A spin-4 Bose gas with collision energies 1, 3, 0, 0, 2: bounds for all particle numbers

N bosons of spin f = 4 share one spatial mode, so each has 9 states. With n_F the number of pairs of total spin F = 0, 2, 4, 6, 8,
H = n₀ + 3 n₂ + 2 n₈.
Bound the ground-state energy E_N for every N, and the energy per pair e = lim 2E_N/N².

Bounds are rounded outwards (lower ones down, upper ones up).

The energy per pair is linear in the fractions x_F of pairs with each F, and any condensate bounds it from above. In one Zeeman state the x_F are squared Clebsch–Gordan coefficients, and the energies are about 2 for |4⟩, 1.067 for |3⟩, 0.8615 for |2⟩, 1.433 for |1⟩ and 1.305 for |0⟩. The lowest has x = (0, 0, 45/143, 14/55, 28/65). Among all superpositions of two Zeeman states, the following have the two lowest interior minima. The state √p |3⟩ + √(1 − p) |−3⟩ has (16/15) p² + (16/15) (1 − p)² + (4481/6435) p(1 − p), which is 18209/25740 ≤ 0.708 at p = 1/2. The state √p |2⟩ + √(1 − p) |−2⟩ has at most (56/65) p² + (56/65) (1 − p)² + 1.2089 p(1 − p), which is at most 0.733 at p = 1/2. Varying all 9 amplitudes gives e ≤ 0.624, with x ≈ (0.11111, 0, 0.22844, 0.40404, 0.25641).

For k = 1, …, 8, the rank-k multipole's square, N + 2 Σ R_k(F) n_F with the 6j symbol R_k(F) = 9{4 4 F; 4 4 k}, isn't negative. So G_k = Σ R_k(F) x_F ≥ −1/(N − 1), which tends to 0. Minimizing over the x_F under such conditions bounds e from below. Start from e ≥ 0 at x₄ = 1, and each time impose the violated one that gains most.
1. G₂ = (1540 x₀ + 883 x₂ − 230 x₄ − 791 x₆ + 784 x₈)/1540 is −0.149 there. Imposing G₂ ≥ 0 gives e ≥ 0.129, at x₀ = 23/177 and x₄ = 154/177. In its place, G₁ (which was −0.50) would give no gain, G₄ (which was −0.23) would give no gain and G₅ (which was −0.29) would give no gain.
2. G₁ = (−20 x₀ − 17 x₂ − 10 x₄ + x₆ + 16 x₈)/20 is −0.565 there. Imposing G₁ ≥ 0 gives e ≥ 0.617, at x₀ = 16/81, x₆ = 16/27 and x₈ = 17/81. In its place, G₅ (which was −0.38) would give 0.474 and G₄ (which was −0.073) would give 0.153.
3. G₃ = (−770 x₀ − 167 x₂ + 365 x₄ − 119 x₆ + 196 x₈)/770 is −0.236 there. Imposing G₃ ≥ 0 gives e ≥ 0.623, at x₀ = 1/9, x₄ = 98/429, x₆ = 40/99 and x₈ = 10/39. In its place, G₇ (which was −0.17) would give 0.623.
All 8 now hold. As Σ x_F = 1,
x₀ + 3 x₂ + 2 x₈ = 73/117 + (605/468) G₂ + (231/260) G₁ + (11/390) G₃ + (623/260) x₂,
so for every N, (73/117) N(N − 1) − (517/234) N ≤ 2E_N ≤ 0.624 N(N − 1).

Before rounding, the two sides agree within 10⁻⁵, so no condensate beats the best one found by more than that, while the mean over all pair states is 10/9. Unrounded, the best condensate has G₁ ≈ 0, G₂ ≈ 0, G₃ ≈ 0, G₄ ≈ 0.23, G₅ ≈ 0, G₆ ≈ 0.28, G₇ ≈ 0, G₈ ≈ 0.14.

At finite N, the bounds on E_N are:
N | ≥ (same certificate) | ≥ (linear program at this N) | ≤ (diagonalization) | ≤ (condensate)
6 | 2.7 | 2.7 | 6.1 | 9.4
8 | 8.6 | 8.6 | 12.8 | 17.5
9 | 12.5 | 12.5 | 17.7 | 22.5
12 | 27.9 | 27.9 | 34.7 | 41.2
16 | 57.1 | 57.1 | 66.1 | 74.9